Density-matrix bounds for ClSiO as O–Si–Cl bends, (7e, 7o)

The model geometry is Cs, with these bond lengths in Å: Si–O 1.54; Si–Cl 2.07. Angle: Cl–Si–O 125°. From there the angle O–Si–Cl is set to θ = 105°, 120°, 135°, 150°, 165° and 180°. At each point H is the Coulomb Hamiltonian of 7 electrons in the 7 natural orbitals of a ²A′ CASSCF/cc-pVDZ solution, with 16 inner orbitals (12 a′, 4 a″) kept full. This finite model is defined by its integrals in double precision, and its lower bounds say nothing about the continuum.

Orbitals at 120° (Cs labels; main atomic weights; outer means beyond the valence shells):
1 (a′): mainly s; O 2s 81%, Si 3p 11%
2 (a′): σ(Si–O); O 2p 80%, Si 3s 8%
3 (a′): in-plane π(Si–O); O 2p 62%, Si 3s 18%
4 (a′): σ*(Si–O, Si–Cl); Si 3s 33%, Si 3p 28%, O 2p 27%
5 (a′): partly outer
6 (a′): σ*(Si–O); Si 3p 40%, O 2p 14%, Si 3s 13%, non-valence 23%
7 (a″): π*(Si–O, Si–Cl); Si 3p 67%, O 2p 10%, non-valence 20%

E(θ) is H's lowest doublet eigenvalue, in millihartree (mEh) from −823.288 hartree. The correlation energy will mean its depth below Φ, the high-spin determinant of these orbitals with most weight in that state. How do the lower bounds hold up along this path, and what do they prove about its shape?

Energy bounds are rounded outwards (lower ones down, upper ones up). The gaps and percentages that follow come from the printed numbers.

⟨H⟩ is linear in the one- and two-electron density matrices (the moments), so its minimum under conditions that every state obeys is a lower bound, here certified in interval arithmetic. The minimizing moments are called the optimum. With annihilators a, occupations n = a†a and their total N, ⟨B†B⟩ ≥ 0 for any linear combination B of monomials aa (D), a†a† (Q) or a†a (G). For aaa (T1) or a†aa (T2), the three-electron terms cancel in ⟨B†B + BB†⟩ ≥ 0. With S_z = S = 1/2, the sum rules are ⟨X(N↑ − 4)⟩ = ⟨X(N↓ − 3)⟩ = ⟨XS₊⟩ = 0 for X = 1 or a†a.

Full CI gives the trial state Ψ (²A′), which is numerically exact, so the gaps below are the lower bounds' own slack.
θ | natural occupations | weight of Φ | correlation energy | E ≤
105° | 2.00 1.98 1.94 1.00 0.03 0.03 0.02 | 0.95 | 72.0 | −63.171
120° | 2.00 1.97 1.96 1.00 0.03 0.03 0.02 | 0.96 | 70.2 | −70.689
135° | 2.00 1.97 1.96 1.00 0.03 0.02 0.01 | 0.96 | 68.7 | −69.028
150° | 2.00 1.97 1.96 1.00 0.04 0.02 0.01 | 0.96 | 69.3 | −58.796
165° | 2.00 1.97 1.95 1.00 0.05 0.02 0.01 | 0.95 | 72.4 | −42.836
180° | 2.00 1.97 1.94 1.00 0.06 0.02 0.01 | 0.95 | 76.6 | −31.768

Lower bounds, with each gap as a share of the correlation energy:
θ | DQ | DQG | DQG+T1 | DQG+T1+T2
105° | −285 (308%) | −68.60 (7.5%) | −65.36 (3.0%) | −63.350 (0.25%)
120° | −285 (305%) | −75.32 (6.6%) | −72.73 (2.9%) | −70.899 (0.30%)
135° | −279 (306%) | −73.38 (6.3%) | −71.024 (2.9%) | −69.239 (0.31%)
150° | −270 (305%) | −63.29 (6.5%) | −60.89 (3.0%) | −59.004 (0.30%)
165° | −262 (303%) | −48.03 (7.2%) | −45.18 (3.2%) | −43.048 (0.29%)
180° | −262 (301%) | −38.10 (8.3%) | −34.49 (3.6%) | −32.000 (0.30%)
mean seconds | 0.5 | 0.8 | 1.4 | 10

Next is the DQG optimum, uncertified. An eigenvalue is the least value of a condition's mean square over B with coefficients of norm 1 (– if above −10⁻⁵).
θ | DQG gap | largest difference from Ψ's occupations | T1 eigenvalue | T2 eigenvalue | gap closed by T1
105° | 5.429 | 0.010 | −0.0052 | −0.0079 | 60%
120° | 4.631 | 0.0082 | −0.0041 | −0.0071 | 56%
135° | 4.352 | 0.0074 | −0.0037 | −0.0069 | 54%
150° | 4.494 | 0.0082 | −0.0035 | −0.0067 | 53%
165° | 5.194 | 0.0091 | −0.0037 | −0.0073 | 55%
180° | 6.332 | 0.012 | −0.0048 | −0.0094 | 57%

At 120°, Ψ has the leading weights |2221000⟩ 0.957, |2210002⟩ 0.0046, |2211010⟩ 0.0043 (digits are occupations of that point's natural orbitals, in order). The DQG optimum violates T1, for example on orbitals 2 [σ(Si–O)], 4 [σ*(Si–O, Si–Cl)], 6 [σ*(Si–O)] and 7 [π*(Si–O, Si–Cl)]. Take B₁ = a₇↑a₆↑a₂↑ and B₂ = a₇↑a₆↑a₄↑ (braces are anticommutators).
rounded mean of | Ψ | DQG
{B₁†, B₁} = n₂↑n₆↑n₇↑ + (1−n₂↑)(1−n₆↑)(1−n₇↑) = 1 − n₂↑ − n₆↑ − n₇↑ + n₂↑n₆↑ + n₂↑n₇↑ + n₆↑n₇↑ | 0.0037 | 0.0042
{B₂†, B₂} = n₄↑n₆↑n₇↑ + (1−n₄↑)(1−n₆↑)(1−n₇↑) | 0.0033 | 0.0017
{B₁†, B₂} = [n₆↑n₇↑ − (1−n₆↑)(1−n₇↑)]a†₂↑a₄↑ = −(1 − n₆↑ − n₇↑)a†₂↑a₄↑ | −0.0030 | −0.0040
In the last column the cross term's size exceeds the Cauchy–Schwarz limit √(0.0042×0.0017) = 0.0027. For B = B₁ + B₂, ⟨B†B + BB†⟩ = 0.0042 + 0.0017 − 2×0.0040 = −0.0021, against 0.0010 in Ψ. Alone, this 2×2 block gives E ≥ −75.28, closing 0.9% of the gap.

That optimum also violates T2, for example on orbitals 2 [σ(Si–O)], 4 [σ*(Si–O, Si–Cl)], 5 [partly outer] and 6 [σ*(Si–O)]. Take B₁ = a†₄↓a₅↑a₂↑ and B₂ = a†₄↓a₆↑a₂↑.
rounded mean of | Ψ | DQG
{B₁†, B₁} = n₂↑(1−n₄↓)n₅↑ + (1−n₂↑)n₄↓(1−n₅↑) = n₄↓ − n₂↑n₄↓ + n₂↑n₅↑ − n₄↓n₅↑ | 0.0085 | 0.0074
{B₂†, B₂} = n₂↑(1−n₄↓)n₆↑ + (1−n₂↑)n₄↓(1−n₆↑) | 0.0040 | 0.0027
{B₁†, B₂} = [n₂↑(1−n₄↓) − (1−n₂↑)n₄↓]a†₅↑a₆↑ = (n₂↑ − n₄↓)a†₅↑a₆↑ | 0.0048 | 0.0053
In the last column the cross term's size exceeds the Cauchy–Schwarz limit √(0.0074×0.0027) = 0.0045. For B = B₁ − 2B₂, ⟨B†B + BB†⟩ = 0.0074 + 4×0.0027 − 4×0.0053 = −0.0030, against 0.0053 in Ψ. Alone, this 2×2 block gains next to nothing.

At 180°, where the DQG gap is largest in mEh, Ψ has the leading weights |2221000⟩ 0.946, |2201200⟩ 0.018, |2112100⟩ 0.010. The DQG optimum violates T1, for example on orbitals 2 [σ(Si–O)], 4 [σ*(Si–O, Si–Cl)], 6 [partly outer] and 7 [π*(Si–O, Si–Cl)]. Take B₁ = a₇↑a₆↑a₂↓ and B₂ = a₇↑a₄↓a₄↑.
rounded mean of | Ψ | DQG
{B₁†, B₁} = n₂↓n₆↑n₇↑ + (1−n₂↓)(1−n₆↑)(1−n₇↑) = 1 − n₂↓ − n₆↑ − n₇↑ + n₂↓n₆↑ + n₂↓n₇↑ + n₆↑n₇↑ | 0.0143 | 0.0144
{B₂†, B₂} = n₄↑n₄↓n₇↑ + (1−n₄↑)(1−n₄↓)(1−n₇↑) | 0.0034 | −0.0003
{B₁†, B₂} = [n₇↑ + (1−n₇↑)]a†₂↓a†₆↑a₄↓a₄↑ = a†₂↓a†₆↑a₄↓a₄↑ | 0.0044 | 0.0059
The last column's −0.0003 for B₂ is already impossible, and the cross term makes it worse. For B = B₁ − 2B₂, ⟨B†B + BB†⟩ = 0.0144 − 4×0.0003 − 4×0.0059 = −0.0104, against 0.0103 in Ψ. Alone, this 2×2 block gives E ≥ −38.03, closing 1.1% of the gap.

That optimum also violates T2, for example on orbitals 3 [π(Si–O)] and 7 [π*(Si–O, Si–Cl)]. For B = a†₇↓a₇↑a₃↑, {B†, B} = n₃↑n₇↑(1−n₇↓) + (1−n₃↑)(1−n₇↑)n₇↓ = n₇↓ + n₃↑n₇↑ − n₃↑n₇↓ − n₇↑n₇↓ has the rounded mean 0.0000 in Ψ, but −0.0017 in that optimum. Alone, this inequality gives E ≥ −38.08, closing 0.3% of the gap.

One point's lower bound and another's upper bound enclose E(180°) − E(120°), which the trial energies put at 38.921.
conditions | at least | at most | width over that
DQG | −38.10 − (−70.689) = 32.589 | −31.768 − (−75.32) = 43.552 | 28%
DQG+T1 | −34.49 − (−70.689) = 36.199 | −31.768 − (−72.73) = 40.962 | 12%
DQG+T1+T2 | −32.000 − (−70.689) = 38.689 | −31.768 − (−70.899) = 39.131 | 1.1%
DQG+T1+T2 proves that 120° is the lowest of these points in this orbital space, whereas DQG+T1 cannot rule out 135°.